Spectral gap of a quantum tree with eleven vertices and ten wires

The wires are DF, DG, FH, FJ of length 1; AB, DE of length 2; BC, BD, HI, HK of length 4. The Hamiltonian is −d²/dx², with ψ continuous and outgoing slopes that add up to zero at each vertex, so λ₁ = 0. Bound the gap λ₂. Then enclose the next levels.

Bounds are rounded outwards (lower ones down, upper ones up). Percentages and ratios come from the printed bounds.

Cutting any wire disconnects the graph, so rearrangement compares it only with an interval of the same length 24 (Nicaise): λ₂ ≥ π²/576 ≥ 0.0171.

From above, take ψ linear on each wire, with A = 8, B = 7, C = 10, D = −1, E = −1, F = −3, G = −1, H = −5, I = −7, J = −3, K = −7.

wire | ℓ | ∫ψ′² | ∫ψ | ∫ψ²
AB | 2 | 1/2 | 15 | 338/3
BC | 4 | 9/4 | 34 | 292
BD | 4 | 16 | 12 | 172/3
DE | 2 | 0 | −2 | 2
DF | 1 | 4 | −2 | 13/3
DG | 1 | 0 | −1 | 1
FH | 1 | 4 | −4 | 49/3
FJ | 1 | 0 | −3 | 9
HI | 4 | 1 | −24 | 436/3
HK | 4 | 1 | −24 | 436/3
all | 24 | 115/4 | 1 | 2356/3

With its mean removed, λ₂ ≤ (115/4)/(2356/3 − 1²/24) = 690/18847 ≤ 0.03662.

On all such functions, ∫ψ′² − 0.036∫ψ² has the diagonal (0.476, 0.88, 0.202, 2.654, 0.476, 2.964, 0.988, 1.392, 0.202, 0.988, 0.202) and the off-diagonals −1.006 for ℓ = 1, −0.512 for ℓ = 2 and −0.274 for ℓ = 4. Of its pivots 0.476, 0.329, −0.026, 4.43, 0.417, 2.70, 0.702, 1.00, 0.127, 0.362, 0.0053, one is negative, so these functions' gap exceeds 0.036. The rest of a general ψ vanishes at the vertices, adds its energy without a cross term, and costs at least π²/16. By Cauchy–Schwarz, 1/λ₂ ≤ 1/0.036 + 16/π², so λ₂ ≥ 0.03401. Dividing the wires into equal elements, the same two arguments give:

length | nodes | lower | upper | width/upper | time
1 | 25 | 0.03488 | 0.03502 | 0.40% | 2 ms
1/2 | 49 | 0.034906 | 0.034938 | 0.092% | 2 ms
1/4 | 97 | 0.0349104 | 0.0349182 | 0.022% | 7 ms
1/8 | 193 | 0.0349114 | 0.0349134 | 0.0057% | 30 ms

On a wire of length ℓ, a solution of energy k² is fixed by its end values, which allows an exact count. The number of levels below k² is Σ⌊kℓ/π⌋ plus the number of negative Gaussian pivots of the vertex matrix with diagonal Σ cot kℓ and off-diagonals −1/sin kℓ.

Here every kℓ is below π, so only the pivots count.

k | pivots, A to K | count
0.18684 | 2.55, 1.77, −0.146, 23.2, 2.23, 14.4, 3.72, 5.37, 0.676, 1.92, 0.00025 | 1
0.18685 | 2.55, 1.77, −0.147, 23.2, 2.23, 14.4, 3.72, 5.36, 0.676, 1.91, −0.00011 | 2

The count alone gives 0.0349091 ≤ λ₂ ≤ 0.0349130, and its lower bound is 2.0 times the first one. The elements' best lower bound is sharper, so in all 0.0349114 ≤ λ₂ ≤ 0.0349130.

The same count encloses the next levels, here beside Friedlander's lower bound (nπ/48)² and the levels ((n − 1)π/24)² of an interval, which are no bound in general.

n | Friedlander | interval | lower | upper
3 | 0.0385 | 0.0685 | 0.1360 | 0.1361
4 | 0.0685 | 0.154 | 0.1542 | 0.1543
5 | 0.107 | 0.274 | 0.2694 | 0.2695
6 | 0.154 | 0.428 | 0.5413 | 0.5414
7 | 0.209 | 0.617 | 0.6168 | 0.6169
8 | 0.274 | 0.840 | 0.9695 | 0.9697
9 | 0.346 | 1.10 | 1.121 | 1.123
10 | 0.428 | 1.39 | 1.364 | 1.365
11 | 0.518 | 1.71 | 1.387 | 1.388
12 | 0.616 | 2.07 | 2.011 | 2.012